Free energy of the hard-core lattice gas on the square lattice

The infinite square lattice has a site at each integer (x,y). Bonds join sites that differ by (1,0) or (0,1). Each site holds n = 0 or 1 particles. The Boltzmann weight has a factor (1 − nᵢnⱼ) for each bond and 6^nᵢ for each site. Bound κ = lim Z^(1/N), where Z sums these weights on a rectangle of N sites with free boundaries. The free energy per site is −kT ln κ.

Bounds are rounded outwards (lower ones down, upper ones up). Gaps and percentages come from the printed numbers.

Let λₙ and μₙ be the growth factors of Z per row on an open strip and on a cylinder, with rows of n sites. Building Z column by column instead uses a matrix S that is symmetric, because the weights are mirror symmetric. Rayleigh's principle for S, with half of a strip as trial vector, gives κ^(n−m) ≥ λₙ/λₘ for odd m < n, and tr Sⁿ gives κⁿ ≤ μₙ for even n (Calkin–Wilf).

Each growth factor is the top eigenvalue of a transfer matrix T. Rows equivalent under spatial symmetry form one class. Entry (i, j) sums the weights of all rows of class j that can follow one of class i. Rows that are forbidden, or that nothing can follow, are left out.

Strip of 1, on 0, 1: T = [1 6; 1 0], so λ₁ = 3.
Strip of 2, on 00, 01: T = [1 12; 1 6], so λ₂ = (7 + √73)/2 ≈ 7.7720. Closing it changes nothing, so μ₂ = λ₂.
Strip of 3, on 000, 001, 010, 101: T = [1 12 6 36; 1 6 6 0; 1 12 0 36; 1 0 6 0] maps (18, 7, 14, 5) to (366, 144, 282, 102), so 282/14 ≤ λ₃ ≤ 144/7. Numerically, λ₃ ≈ 20.326.
Cylinder of 3, on 000, 001: T = [1 18; 1 12], so μ₃ = (13 + √193)/2 ≈ 13.446.
Strip of 4, on 0000, 0001, 0010, 0101, 1001: T = [1 12 12 72 36; 1 6 12 36 0; 1 12 6 36 36; 1 6 6 36 0; 1 0 12 0 0] maps (13, 7, 8, 6, 2) to (697, 367, 433, 319, 109), so 367/7 ≤ λ₄ ≤ 109/2. Numerically, λ₄ ≈ 53.307.
Cylinder of 4, on 0000, 0001, 0101: T = [1 24 72; 1 18 36; 1 12 36] has the characteristic factor x³ − 55x² + 174x + 216, so μ₄ ≈ 51.543.
Strip of 5, on 00000, 00001, 00010, 00100, 00101, 01001, 01010, 10001, 10101: T = [1 12 12 6 72 72 36 36 216; 1 6 12 6 36 36 36 0 0; 1 12 6 6 72 36 0 36 216; 1 12 12 0 0 72 36 36 0; 1 6 12 0 0 36 36 0 0; 1 6 6 6 36 36 0 0 0; 1 12 0 6 72 0 0 36 216; 1 0 12 6 0 0 36 0 0; 1 0 12 0 0 0 36 0 0] maps (58, 24, 43, 26, 18, 12, 38, 15, 14) to (8110, 3322, 6052, 3634, 2518, 1696, 5362, 2098, 1942), so 3322/24 ≤ λ₅ ≤ 1696/12. Numerically, λ₅ ≈ 140.10.
Cylinder of 6, on 000000, 000001, 000101, 001001, 010101: T = [1 36 216 108 432; 1 30 144 72 216; 1 24 108 36 216; 1 24 72 72 0; 1 18 108 0 216] maps (28, 16, 14, 5, 13) to (9784, 5692, 4912, 1780, 4636), so 9784/28 ≤ μ₆ ≤ 4636/13. Numerically, μ₆ ≈ 354.61.
Cylinder of 8, on 00000000, 00000001, 00000101, 00001001, 00010001, 00010101, 00100101, 01010101: T = [1 48 288 288 144 1728 1728 2592; 1 42 216 216 108 1080 1080 1296; 1 36 180 144 72 864 648 1296; 1 36 144 180 72 432 864 0; 1 36 144 144 108 864 432 1296; 1 30 144 72 72 864 216 1296; 1 30 108 144 36 216 648 0; 1 24 144 0 72 864 0 1296] maps (43, 25, 21, 8, 21, 20, 5, 19) to (105067, 61249, 52531, 19879, 51451, 48889, 12529, 47083), so 105067/43 ≤ μ₈ ≤ 12529/5. Numerically, μ₈ ≈ 2466.9.

Each eigenvalue lies between a Rayleigh quotient and the largest ratio (Tv)ᵢ/vᵢ of a positive vector (Collatz–Wielandt), and what follows uses those enclosures unrounded, or the exact values. The table skips some odd n, takes the best m, and gives the least gap so far in ln κ over the estimated entropy, Δ ≈ 0.22 per site.
n | m | κ ≥ | κ ≤ | gap/Δ | time
2 | 1 | 2.5906 | 2.7879 | 33% | <0.01 s
3 | 1 | 2.6029 | – | 31% | <0.01 s
4 | 3 | 2.6225 | 2.6795 | 9.8% | <0.01 s
5 | 3 | 2.6254 | – | 9.3% | <0.01 s
6 | 5 | 2.6325 | 2.6605 | 4.8% | <0.01 s
8 | 7 | 2.6386 | 2.6548 | 2.8% | <0.01 s
10 | 9 | 2.6426 | 2.6526 | 1.7% | 0.01 s
12 | 11 | 2.6453 | 2.6516 | 1.1% | 0.04 s
14 | 13 | 2.6471 | 2.6512 | 0.70% | 0.2 s
16 | 15 | 2.6483 | 2.6510 | 0.46% | 0.8 s

Parity matters here: μ₃^(1/3) = 2.378 is below κ.

Altogether 0.97391 ≤ ln κ ≤ 0.97494. Averaging each interaction independently, like Pauling, gives κ ≈ 7 × (13/49)² = 0.49271, whose logarithm lies 764% of Δ below the lower bound.